Ring puckering of 3,3-difluorooxetane

Let x measure the puckering of the four-membered ring in 3,3-difluorooxetane (SMILES FC1(F)COC1), as mass-weighted distance from planarity along a relaxed path, in units of 1.4 √u Å. In cm⁻¹, on the whole line,

H = −8.6 d²/dx² + V, V = 32.1x² + 105.4x⁴.

V was fitted to MP2/def2-TZVP energies for |x| ≤ 1.3 (rms error under 0.5 cm⁻¹); the rounded numbers define H. Bound the lowest even and odd levels, E₀ and E₁, and their difference δ. All claims are about this model, not about experiment.

Bounds, including derived ones and any figure marked "at most", are rounded outwards (lower ones down, upper ones up). Widths, ratios and the percentage come from the printed numbers.

V has a single minimum, at x = 0, with harmonic quantum 33.23. A tangent to V as a function of x² is an oscillator that lies under it:

V ≈ −3.415 + 70.044x² + 105.4(x² − 0.18)².

Dropping the last term gives E₀ ≥ 21.12, from −3.415 + √(8.6·70.044). That falls short of the best upper bound below by 18% of the zero-point energy, 25.76. The tangent at x² = 0.4 gives E₁ ≥ 78.06, from −16.864 + 3√(8.6·116.42).

Bazley and Fox keep part of what was dropped: R² ≥ RPR for any projector P. For that take

V = −607.104 + 538.02x² + 105.4(x² − 2.4)².

Its oscillator has states |n⟩ at −607.104 + 68.0218(2n + 1), and R = x² − 2.4 has ⟨n|R|n⟩ = 0.06321(2n + 1) − 2.4 and ⟨n + 2|R|n⟩ = 0.06321√((n + 1)(n + 2)). The rest of V is 105.4R². With P on the first N states of a given parity, only finitely many levels move. For N = 1, R|0⟩ = −2.337|0⟩ + 0.0894|2⟩, so the even block is

[36.46, −22.02; −22.02, −266.15],

with lowest eigenvalue at least −267.8; the first unmoved even level is 5.093. The smaller of the two bounds E₀, and is still below the tangent bound. Upper ends in the table are Ritz values in the same N + 1 states.

N | E₀ | E₁ | δ | width/final δ | time
1 | [−268, 28] | [−134, 91] | [−162, 359] | 8.5 | 7 ms
2 | [−4, 26] | [84.6, 87.5] | [58, 92] | 0.55 | 6 ms
3 | [25.7525, 25.7603] | [87.304, 87.367] | [61.543, 61.615] | 0.0012 | 6 ms
4 | [25.7569, 25.7600] | [87.3574, 87.3665] | [61.597, 61.610] | 0.00021 | 7 ms
5 | [25.759838, 25.759895] | [87.366126, 87.366173] | [61.60623, 61.60634] | 1.8×10⁻⁶ | 8 ms
6 | [25.7598889, 25.7598916] | [87.366150, 87.366170] | [61.606258, 61.606282] | 3.9×10⁻⁷ | 9 ms

The two brackets separate at N = 2. At N = 3 the lower bound on E₀ is off by at most 0.0074 and the upper one by at most 0.00042. The last row also gives E₂ in [164.71386, 164.71394] and E₃ in [252.12990, 252.13049]. So the fundamental of 3,3-difluorooxetane is 1.854 times the harmonic one, and the next spacing, in [77.34769, 77.34779], is provably larger than δ.

With the same V and other masses, and R chosen afresh for each:

change | kinetic coefficient | N | E₀ | δ | lower end/61.606258
D for H throughout | 7.15 | 6 | [23.0256, 23.0257] | [54.867, 54.868] | 0.891
T for H throughout | 6.16 | 6 | [21.0392, 21.0393] | [49.982, 49.983] | 0.811

Gaps and ratios use the printed bounds unless stated. Intermediate decimals and uncertified values are each rounded from full precision. The final bounds are the row N = 6, and the worked block is the row N = 1.